How low can the lattice energy of rigid-ion ScWN₃ be, over all crystal structures?

Ions are modelled as classical hard spheres with central point charges: Sc³⁺ of radius 0.75 Å, W⁶⁺ of radius 0.6 Å and N³⁻ of radius 1.45 Å. Two ions that don't overlap have the energy Z_i Z_j/r, with r in Å, so the unit is e²/(4πε₀ Å), about 14.4 eV. The radii only define a model, which needn't reproduce a real compound. Bound E₀, the infimum of the Ewald energy per formula unit over all periodic arrangements with the composition ScWN₃, at any density and with any cell.

Bounds are rounded outwards (lower ones down, upper ones up), and the separate crystals' energies up. Gaps come from the printed bounds, as does the final percentage saved, which is rounded up.

Onsager spreads each charge over its ion's surface. By Newton's theorem no pair energy changes, and the total with the self-energies Z²/(2R) is a nonnegative field energy. So E₀ ≥ −(9/0.75 + 36/0.6 + 27/1.45)/2 ≈ −(12 + 60 + 18.6207)/2 ≥ −45.4. Shells of like sign may overlap, since that only lowers their repulsion. So the cations' shells can grow by δ if the anions' shrink by δ. The best δ solves 9/(0.75 + δ)² + 36/(0.6 + δ)² = 27/(1.45 − δ)², and δ = 0.54 gives E₀ ≥ −(9/1.29 + 36/1.14 + 27/0.91)/2 ≈ −(6.9767 + 31.5789 + 29.6703)/2 ≥ −34.12.

The contact distances are Sc–Sc 1.5, Sc–W 1.35, Sc–N 2.2, W–W 1.2, W–N 2.05, N–N 2.9, and the radius ratios are 0.52 and 0.41. Each structure type (or its antitype) below has its free parameters tuned within a range and is shrunk until ions touch. Only the nearest shells are listed.
type | N around Sc | N around W | touching, to 0.5% | volume (Å³) | E, at most
tilted perovskite (c/a = 2.59) | 3 at 2.20, 6 at 2.90 | 6 at 2.05, 6 at 4.03 | Sc–N, W–N, N–N | 61.7 | −27.848
ilmenite (c/a = 2.98) | 6 at 2.20–2.21, 3 at 3.66 | 3 at 2.05, 3 at 2.12 | Sc–N, W–N, N–N | 59.6 | −27.353
cubic perovskite | 12 at 2.90, 24 at 5.02 | 6 at 2.05, 24 at 4.59 | W–N, N–N | 69.0 | −27.161
BaNiO₃ (c/a = 0.8) | 12 at 2.96–2.98, 15 at 5.11–5.12 | 6 at 2.05, 6 at 3.93 | W–N, N–N | 73.1 | −25.198
The first is R-3c (hexagonal axes) with a = 5.486 and c/a = 2.59, Sc at (0, 0, 1/4), W at (0, 0, 0), N at (0.401, 0, 1/4). Separate crystals, ScN (rock salt type, −7.149) + WN₂ (rutile type, −20.880), give −28.029, which is lower.
The tilted perovskite type lies 6.272 above the better smearing bound. No shells overlap in it, so all of that is field energy.

More generally, replace each pair energy by a smooth h_ij(r) that is no larger beyond contact. If the matrix of Fourier transforms ĥ_ij(k) is positive semidefinite, the sum of h over all pairs and self-pairs is a sum of squares over k, so E₀ ≥ −[h_ScSc(0) + h_WW(0) + 3h_NN(0)]/2. A semidefinite program takes h_ij as a Gaussian-smoothed pair energy plus a polynomial in r² times a Gaussian, and interval arithmetic verifies it. Its dual is the relaxed optimum, a set of neighbour shells (uncertified, and counted only above 0.02 neighbours) that no crystal need have. Gaps are relative to the best lattice energy found.
method | N touching Sc | N touching W | h_ScSc(0), h_WW(0), h_NN(0) | lower bound | gap | seconds (per Gaussian width)
ionic radii | – | – | 12.000, 60.000, 6.207 | −45.4 | 62% | –
shifted radii | – | – | 6.977, 31.579, 9.890 | −34.12 | 22% | –
degree 3 | 3.97 | 8.62 | 5.444, 23.826, 10.133 | −29.84 | 6.5% | 1.5
degree 7 | 3.72 | 7.69 | 5.329, 23.416, 9.774 | −29.04 | 3.6% | 2.8
degree 15 | 3.67 | 7.58 | 5.3289, 23.4191, 9.7261 | −28.964 | 3.3% | 4.5
degree 23 | 3.67 | 7.58 | 5.3289, 23.4201, 9.7244 | −28.962 | 3.3% | 8.8
So −28.962 ≤ E₀ ≤ −28.029.

nearest shells | relaxed optimum | tilted perovskite type
Sc around Sc | 10.4 at 3.70, 0.12 at 4.49 | 6 at 3.96, 6 at 5.49
W around Sc | 1.26 at 3.55, 6 at 5.77 | 6 at 3.38, 2 at 3.55
N around Sc | 3.67 at 2.20, 7.3 at 3.90 | 3 at 2.20, 6 at 2.90
W around W | 11.9 at 3.41, 1.43 at 4.14 | 6 at 3.96, 6 at 5.49
N around W | 7.58 at 2.05, 17.4 at 3.75 | 6 at 2.05, 6 at 4.03
N around N | 12.4 at 2.90, 10.4 at 4.33 | 8 at 2.90, 2 at 3.30
Without the hard cores between like charges, the bound falls to −30.49, and the optimum has N–N pairs at 2.40.

So forming ScWN₃ from the separate crystals above can save at most 3.4% of their lattice energy.